Weighted clusters for a Kitaev–Heisenberg–Γ-type model on the hyperoctagon lattice, K = (−1, −1, −1, −1), J = −0.3, Γ = 0.2

Spins 1/2 with Pauli matrices σ = (X, Y, Z) sit on the infinite hyperoctagon lattice (the cubic three-coordinated net (10,3)-a). Its 3D cell has twelve sites (A1 to A8, B1 to B4), and B3(−1,1,0) is B3 shifted by (−1,1,0) cells. Each cell's 18 bonds form four symmetry classes:
class 1, K₁ = −1: x-bonds A1–B1, A2–B2, A4–B4, A8–B3(−1,1,0); z-bonds A3–B1, A5–B3, A6–B2, A7–B4 (making three-site paths)
class 2, K₂ = −1: y-bonds A1–A2, A3–A7(0,−1,1), A4–A8, A5–A6(0,−1,1) (making dimers)
class 3, K₃ = −1: x-bonds A3–A5(0,1,0), A6–A7(1,−1,0); z-bonds A1–A8(0,−1,0), A2–A4 (making dimers)
class 4, K₄ = −1: y-bonds B1–B3, B2–B4(1,0,0) (making dimers)
H = Σ K σᵞᵢσᵞⱼ + J Σ σᵢ·σⱼ + Γ Σ (σᵅᵢσᵝⱼ + σᵝᵢσᵅⱼ) counts each bond once, with J = −0.3 and Γ = 0.2. Here γ is the bond's own axis, and α and β are the other two. Bound the ground-state energy per site, e.

Bounds are rounded outwards (lower ones down, upper ones up). Unless stated otherwise, gaps and percentages come from the printed numbers.

Let k₁, k₂, k₃, k₄ be the means of ⟨σᵞσᵞ⟩ over each class, c₁, c₂, c₃, c₄ those of ⟨σ·σ⟩ over each class and g₁, g₂, g₃, g₄ those of ⟨σᵅσᵝ + σᵝσᵅ⟩ over each class. Then e = −(2/3)k₁ − (1/3)k₂ − (1/3)k₃ − (1/6)k₄ − 0.2 c₁ − 0.1 c₂ − 0.1 c₃ − 0.05 c₄ + (2/15)g₁ + (1/15)g₂ + (1/15)g₃ + (1/30)g₄. A symmetry that permutes the bonds' axes permutes X, Y and Z with them, by a rotation that includes time reversal if the permutation is odd. One bond is diagonal in Bell states, with levels 1.9, 0.7, −1.7, −0.9. Term by term, e ≥ −(3/2) × 1.7 = −2.5500.

Any state bounds e from above. These repeat a unit along the given cell vectors, perhaps with commuting or disjoint gates on top, so that interval arithmetic can evaluate them on the infinite lattice.
optimized unit | repeated by | e ≤
twelve unentangled spins | (1,0,0) (0,1,0) (0,0,1) | −1.05 + 10⁻⁶
twelve spins with 18 commuting gates exp(−iθSᶻSᶻ), one a bond, in local axes | (1,0,0) (0,1,0) (0,0,1) | −1.2075
two 12-site clusters | (1,1,−2) (1,0,0) (0,1,0) | −1.1957
two 12-site clusters joined by six 4-site gates | (1,1,−2) (1,0,0) (0,1,0) | −1.2361

For Anderson's cluster bound, spread one cell's total couplings, −8 for k₁, −4 for k₂, −4 for k₃, −2 for k₄, −2.4 for c₁, −1.2 for c₂, −1.2 for c₃, −0.6 for c₄, 1.6 for g₁, 0.8 for g₂, 0.8 for g₃ and 0.4 for g₄, over the matching terms in a cluster, to make an operator W. Averaged over its symmetry copies, ⟨W⟩ = 12e in the ground state, so e ≥ λ/12 for its lowest eigenvalue λ. The weights can be tuned, and other terms added with weights that cancel over equivalent places, since neither changes that average. These are four of 20 clusters tried with tuned weights, each the best trade-off of bound and simplicity in its size range, except II, picked as a weaker contrast:
I, A1 with its three neighbours and three further sites: A1, A2, A8(0,−1,0), B1, A3, A4, B3
II, a class-1 bond with its four neighbours and one further site: A1, B1, A2, A3, A8(0,−1,0), B3, A5(0,1,0)
III, A1 with its three neighbours and five further sites: A1, A2, A8(0,−1,0), B1, A3, A4, B2, B3(−1,0,0), B3
IV, a class-2 bond with its four neighbours and four further sites: A1, A2, A4, A8(0,−1,0), B1, B2, A3, A6, B3, B4(1,0,0)

The table has certified lower bounds on e, with the number of free weights in brackets. The gap is from a row's best bound to the best trial state's energy, relative to that energy's magnitude, 1.2361.
cluster | sites | bonds by class | equal weights | tuned weights | added pair terms | gap | seconds
I | 7 | 2+1+2+1 | −1.5266 | −1.4528 (6) | −1.4078 (57) | 14% | 2
II | 7 | 2+1+2+1 | −1.5360 | −1.4668 (6) | −1.4253 (75) | 15% | 3
III | 9 | 4+1+2+1 | −1.5117 | −1.4195 (12) | not run | 15% | 1
IV | 10 | 4+1+2+2 | −1.4967 | −1.4152 (3) | −1.3887 (31) | 12% | 4
On IV, tuned weights close 31% of the gap from −1.4967 and added pair terms 10%.

Number the sites of IV from 1 to 10. Each row's terms share its weight evenly.
for | terms | equal weight | mean in a ground state of that W | tuned weight
k₁ | 1–5, 2–6 | −4 | 0.296 | −6.4
k₁ | 5–7, 6–8 | −4 | 0.841 | −1.6
k₂ | 1–2 | −4 | 0.608 | −4
k₃ | 1–4, 2–3 | −4 | 0.671 | −4
k₄ | 5–9, 6–10 | −2 | 0.399 | −2
c₁ | 1–5, 2–6 | −1.2 | 0.555 | −1.4
c₁ | 5–7, 6–8 | −1.2 | 0.879 | −1
c₂ | 1–2 | −1.2 | 0.797 | −1.2
c₃ | 1–4, 2–3 | −1.2 | 0.732 | −1.2
c₄ | 5–9, 6–10 | −0.6 | 0.645 | −0.6
g₁ | 1–5, 2–6 | 0.8 | −0.374 | 1.1
g₁ | 5–7, 6–8 | 0.8 | −1.559 | 0.5
g₂ | 1–2 | 0.8 | −0.891 | 0.8
g₃ | 1–4, 2–3 | 0.8 | −1.300 | 0.8
g₄ | 5–9, 6–10 | 0.4 | −0.635 | 0.4
Equal weights let k₁ be 0.296 on 1–5 but 0.841 on the equivalent 5–7. Tuning gives these two terms the weights −3.2 and −0.80, and both means become 0.525 in a mixture of the tuned W's lowest states. With these rounded weights, interval Cholesky factorization proves W ≥ −16.9834, so e ≥ −1.4153. The table's −1.4152 comes from a separate certificate, with the weights tuned to seven decimals.

That optimum still tells apart operators that the lattice makes equivalent. Added terms equalize the sets (a), (b) and (c) in turn, each the best of up to four tried, using five of the 28 further free weights.
set | added terms | mean just before its turn | weight
(a) | X₅Y₉, X₆Y₁₀ | −0.076 | −0.3
(a) | Y₅X₉, Y₆X₁₀ | 0.012 | 0.5
(a) | Y₅Z₉, Y₆Z₁₀ | −0.033 | 0.3
(a) | Z₅Y₉, Z₆Y₁₀ | −0.193 | −0.5
(b) | X₁X₇, X₂X₈ | 0.0002 | −0.3
(b) | Z₁Z₇, Z₂Z₈ | 0.173 | 0.3
(c) | X₁Z₉, X₂Z₁₀ | −0.281 | 0.2
(c) | Z₇X₉, Z₈X₁₀ | −0.415 | −0.2
The 15 earlier weights are now −5.8, −2.2, −4, −4, −2, −1.7, −0.7, −1.2, −1.2, −0.6, 1.3, 0.3, 0.8, 0.8, 0.4. With this rounding, W ≥ −16.8539, so e ≥ −1.4045, a gain of 0.0108. With unrounded weights, the three steps bring 70%, 18% and 12% of the gain. The table's −1.3887 comes from a separate certificate, with all 31 free weights tuned to seven decimals.

The best lower bound is the table's entry for IV with added pair terms, whose certificate isn't printed. So −1.3887 ≤ e ≤ −1.2361, which is 0.1861 to 0.3387 below the unentangled state's −1.05. Diagonalizing 12 sites with periods (1,0,0) (0,1,0) (0,0,1) gives an uncertified −1.2964.
uncertified mean | optimum of cluster IV | best trial state | difference × coefficient in e
k₁ | 0.5304 | 0.4612 | 0.0461
k₂ | 0.5134 | 0.4881 | 0.0084
k₃ | 0.5965 | 0.4417 | 0.0516
k₄ | 0.5799 | 0.4635 | 0.0194
c₁ | 0.6038 | 0.8404 | −0.0473
c₂ | 0.6247 | 0.8215 | −0.0197
c₃ | 0.6867 | 0.8361 | −0.0149
c₄ | 0.6223 | 0.8055 | −0.0092
g₁ | −0.9527 | −0.6483 | 0.0406
g₂ | −0.7796 | −0.4166 | 0.0242
g₃ | −1.1184 | −0.6228 | 0.0330
g₄ | −0.9548 | −0.3490 | 0.0202
The last column adds up to 0.1524, which differs from cluster IV's gap of 0.1526 owing to rounding.

Retuning cluster I, without added terms, at other values of Γ gives these bounds, beside some of its uncertified means:
Γ | e ≥ | g₁ | g₂ | g₃ | g₄
−0.4 | −1.7827 | 1.06 | 1.04 | 0.99 | 0.92
−0.2 | −1.4827 | 1.02 | 1.00 | 0.92 | 0.82
0 | −1.2155 | 0.02 | −0.002 | 0.01 | −0.01
0.4 | −1.7526 | −1.05 | −1.01 | −1.09 | −1.00
0.6 | −2.0691 | −1.08 | −1.05 | −1.07 | −1.01
1 | −2.7141 | −1.10 | −1.09 | −1.07 | −1.02
Used as a trial state at another Γ, the original ground state has energy e + ((2/3)g₁ + (1/3)g₂ + (1/3)g₃ + (1/6)g₄)(Γ − 0.2), which can't be below that row's bound. Since e ≤ −1.2361, Γ = 1 gives (2/3)g₁ + (1/3)g₂ + (1/3)g₃ + (1/6)g₄ ≥ (−2.7141 + 1.2361)/0.8 ≥ −1.848 and Γ = 0 gives (2/3)g₁ + (1/3)g₂ + (1/3)g₃ + (1/6)g₄ ≤ (−1.2155 + 1.2361)/(−0.2) ≤ −0.103.